Ising model on the Shastry–Sutherland lattice, with J₁, J₂, W and h

The infinite Shastry–Sutherland lattice has sites (1,−2), (−2,−1), (2,1), (−1,2), repeated with periods (6,0) and (0,6), with metric R² = x² + y². Each site has a spin σ = ±1, and H = Σ J σᵢσⱼ + Σ W σᵢσⱼσₖ − Σ h σᵢ, counting each pair once, with couplings labelled by symmetry class. W acts on every image of the right triangle (1,−2), (2,1), (−1,2) (2 per site).

class | R² | example | pairs per site
1 | 8 | (4,−1) to (2,1) | 1/2
2 | 10 | (2,1) to (−1,2) | 2

Bound the ground-state energy per site, E₀, for (J₁, J₂, W, h) = (3, −1, 1, 2), (4, 1, 1, 2), (4, 3, −1, 9), (3, 2, −1, 3) and (−3, 1, 1, 5).

With spatial averages M = ⟨σ⟩, C = ⟨σᵢσⱼ⟩ and T = ⟨σᵢσⱼσₖ⟩, the energy per site is E = (1/2)J₁C₁ + 2J₂C₂ + 2WT − hM. An inequality that holds in every state of a small cluster can be averaged over all the cluster's symmetry images. That makes it a linear constraint on these moments in any configuration, periodic or not. Below, a, b, c, … are the values on a cluster's sites, in order, and brackets give the classes of their pairs. Each step adds a constraint that the last optimum violates, and minimizes E again. The steps were picked from a wider search, with the final certificate known.

For (3, −1, 1, 2), E = −2M + (3/2)C₁ − 2C₂ + 2T. Term by term, E ≥ −15/2 at the moments (M, C₁, C₂, T) = (1, −1, 1, −1).
On the pair a (4,−1), b (2,1) [in class 1], L₁ = ⟨(1−a)(1−b)⟩ = 1 − 2M + C₁ ≥ 0. It was −2 at the last optimum; now linear programming gives E ≥ −11/2 at (0, −1, 1, −1).
On the triangle a (2,1), b (−1,2), c (1,4) [bc in class 1; ab, ac in 2], ⟨(b+c−a)²⟩ = 3 + 2C₁ − 4C₂ ≥ 1, as the sum is odd, so L₂ = 1 + C₁ − 2C₂ ≥ 0. It was −2; now E ≥ −9/2 at (1, 1, 1, −1).
On (1,−2), (2,1), (−1,2) [bc in class 2; abc in T], ⟨(1−a)(1−b)(1+c) + (1−a)(1+b)(1−c)⟩ = 2 − 2M − 2C₂ + 2T, so L₃ = 1 − M − C₂ + T ≥ 0. It was −2; now E ≥ −7/2 at (0, −1, 0, −1).
On the square a (1,−2), b (−2,−1), c (2,1), d (−1,2), add these lines, whose means follow the arrows:
  ab + ac + bd + cd → 4C₂
  2(abc + abd + acd + bcd) → 8T
Over 2⁴ states the least sum is −4, so L₄ = 1 + C₂ + 2T ≥ 0. It was −1; now E ≥ −29/10 at (1/5, −3/5, 1/5, −3/5).
The certificate is E + 29/10 = (3/5)L₁ + (9/10)L₂ + (4/5)L₃ + (3/5)L₄, in which no term is negative. From above, a search of periodic cells suggests σ = −1 only where 4x + 3y ≡ 1, 2, 7, 10, 14, 17, 22, 23 mod 30 (20-site cell). Per cell 8 of 10 and 16 of 40 pairs are antiparallel, which matches the optimum, so E₀ = −29/10.
Relative to the ordering energy (a uniformly random configuration’s energy minus this one’s), 29/10, the gap went 159%, 90%, 55%, 21%, 0, and dropping one constraint reopens it to 21% (L₁), 21% (L₂), 55% (L₃) or 21% (L₄). For general couplings the multipliers are (2J₁ + 4J₂ − 2W + 3h)/10 on L₁, (3J₁ − 4J₂ + 2W − 3h)/10 on L₂, (2W + 2h − 2J₁ − 4J₂)/5 on L₃ and (J₁ + 2J₂ + 4W − h)/5 on L₄. Varying h alone, the proof holds for 0 ≤ h ≤ 5. Above 5 the structure is beaten by σ = +1 everywhere, with moments (1, 1, 1, 1).

For (4, 1, 1, 2), E = −2M + 2C₁ + 2C₂ + 2T. With L₁ to L₄, E ≥ −4 at (0, −1, −1, 0).
On the sites of L₂, (a+b+c)² ≥ 1 gives L₅ = 1 + C₁ + 2C₂ ≥ 0. It was −2; now E ≥ −3 at (0, −1, 0, −1/2).
The certificate is E + 3 = L₁ + L₄ + (1/2)L₅ + (1/2)(1 + C₁). Take σ = −1 only at (1,−8), (4,−7), (1,−2), (−2,−1), (−10,1), (2,1), (−7,2), (−1,2), with periods (6,6), (12,−12) (16-site cell). Per cell 8 of 8 and 16 of 32 pairs are antiparallel, which matches the optimum, so E₀ = −3.
Relative to the ordering energy, 3, the gap went 33%, 0, and dropping one constraint reopens it to 33% (L₁), 33% (L₄) or 33% (L₅). The simpler choice of σ = −1 only where y ≡ 1, 5 mod 9 (12-site cell) has moments (1/3, −1/3, −1/3, −1/3), so the certificate's nonzero term is 1 + C₁ = 2/3, and it lies (1/2)·(2/3) = 1/3 above the lower bound.

For (4, 3, −1, 9), E = −9M + 2C₁ + 6C₂ − 2T. With L₁ to L₅, E ≥ −15 at (1, 1, −1, 1).
On (2,1), (−1,2) [in class 2], L₆ = ⟨(1−a)(1−b)⟩ = 1 − 2M + C₂ ≥ 0. It was −2; now E ≥ −23/3 at (1/3, −1/3, −1/3, 1).
On the sites of L₃, ⟨(1−a)(1−b)(1−c) + (1−a)(1+b)(1+c)⟩ = 2 − 2M + 2C₂ − 2T, so L₇ = 1 − M + C₂ − T ≥ 0. It was −2/3; now E ≥ −19/3 at (1/3, −1/3, −1/3, 1/3).
On a (1,−2), b (4,−1), c (2,1), d (−1,2), e (1,4), add:
  −(d + e) − 2(a + b + c) → −8M
  2bc + de → 3C₁
  2(ab + ac) + cd + ce → 6C₂
  be − bd → 0, in a further class 5, with R² = 34
  −2acd → −2T
Over 2⁵ states the least sum is −5, so L₈ = 5 − 8M + 3C₁ + 6C₂ − 2T ≥ 0. It was −4/3; now E ≥ −11/2 at (1/2, 0, 0, 1/2).
The certificate is E + 11/2 = (1/8)L₁ + (3/2)L₆ + (3/4)L₇ + (5/8)L₈. Take σ = −1 only where x + y ≡ 1, 11 mod 12 (8-site cell). Per cell 2 of 4 and 8 of 16 pairs are antiparallel, which matches the optimum, so E₀ = −11/2.
Relative to the ordering energy, 11/2, the gap went 173%, 39%, 15%, 0, and dropping one constraint reopens it to 1.3% (L₁), 27% (L₆), 9.1% (L₇) or 15% (L₈). As T = 1/2 − (3/8)L₁ + (1/2)L₆ − (5/4)L₇ + (1/8)L₈, any configuration within ε of E₀ has 1/2 − 3ε ≤ T ≤ 1/2 + (1/3)ε.

For (3, 2, −1, 3), E = −3M + (3/2)C₁ + 4C₂ − 2T. With L₁ to L₈, E ≥ −7/2 at (0, −1, 0, 1).
On a (1,−2), b (−2,−1), c (4,−1), d (2,1), e (−1,2), f (5,2), add:
  −(a + c + d + e + f) → −5M
  2cd → 2C₁
  ac + ad + be + cf + de + df → 6C₂
  ef − bc → 0, in a further class 6, with R² = 36
  −(abd + abe + ade) → −3T
Over 2⁶ states the least sum is −4, so L₉ = 4 − 5M + 2C₁ + 6C₂ − 3T ≥ 0. It was −1; now E ≥ −29/10 at (−1/5, −1, 0, 1).
On the sites of L₄, add:
  ab + ac + bd + cd → 4C₂
  −2(abc + abd + acd + bcd) → −8T
Over 2⁴ states the least sum is −4, so L₁₀ = 1 + C₂ − 2T ≥ 0. It was −1; now E ≥ −61/22 at (1/11, −9/11, −1/11, 5/11).
On a (1,−2), b (−2,−1), c (4,−1), d (2,1), e (−1,2), f (5,2), g (1,4), add:
  −(b + e + f + g) − 2(a + c) → −8M
  2(cd + eg) → 4C₁
  3de + 2(ac + ad + cf) + be + df + dg → 12C₂
  bd − fg → 0, in a further class 3, with R² = 20
  −(bde + dfg) − 2(abd + abe + ade) → −8T
Over 2⁷ states the least sum is −8, so L₁₁ = 2 − 2M + C₁ + 3C₂ − 2T ≥ 0. It was −2/11; now E ≥ −27/10 at (1/5, −3/5, −1/5, 1/5).
The certificate is E + 27/10 = (1/10)L₁ + (1/5)L₅ + (2/5)L₉ + (2/5)L₁₁. Take σ = −1 only where 2x − y ≡ 0, 1, 3, 4 mod 10 (20-site cell). Per cell 8 of 10 and 24 of 40 pairs are antiparallel, which matches the optimum, so E₀ = −27/10.
Relative to the ordering energy, 27/10, the gap went 30%, 7.4%, 2.7%, 0, and dropping one constraint reopens it to 7.4% (L₅), 1.9% (L₉) or 2.7% (L₁₁). Dropping just L₁ costs nothing. For general couplings the multipliers are (4J₁ − 8J₂ − 2W + h)/10 on L₁, (3J₁ + 4J₂ + 6W − 3h)/10 on L₅, (4J₂ + 6W + 2h − 2J₁)/5 on L₉ and (3J₁ − 6J₂ − 14W − 3h)/5 on L₁₁. Varying h alone, the proof holds for 2 ≤ h ≤ 11/3. Below 2 the structure is beaten by σ = −1 only at (4,−7), (5,−4), (1,−2), (−2,−1), (−10,1), (2,1), (−7,2), (1,4), with periods (6,6), (12,−12) (16-site cell), with moments (0, −1, 0, 1/2). Above 11/3 it is beaten by σ = −1 only where x + y ≡ 1, 11 mod 12 (8-site cell), with moments (1/2, 0, 0, 1/2).

For (−3, 1, 1, 5), E = −5M − (3/2)C₁ + 2C₂ + 2T. With L₁ to L₁₁, E ≥ −5 at (1/2, 1, 0, −1/2).
The certificate is E + 5 = (3/4)L₃ + (5/8)L₄ + (17/8)L₆ + (3/2)(1 − C₁). Take σ = −1 only where x + y ≡ 3 mod 12 (8-site cell). Per cell 0 of 4 and 8 of 16 pairs are antiparallel, which matches the optimum, so E₀ = −5.
Relative to the ordering energy, 5, dropping one constraint reopens the gap to 30% (L₃), 17% (L₄) or 45% (L₆). The simpler choice of σ = −1 only where x − y ≡ 1 mod 3 (4-site cell) has moments (1/2, 0, 0, −1/2), so the certificate's nonzero term is 1 − C₁ = 1, and it lies (3/2)·1 = 3/2 above the lower bound.

The searches whose results were kept took 0.5 s.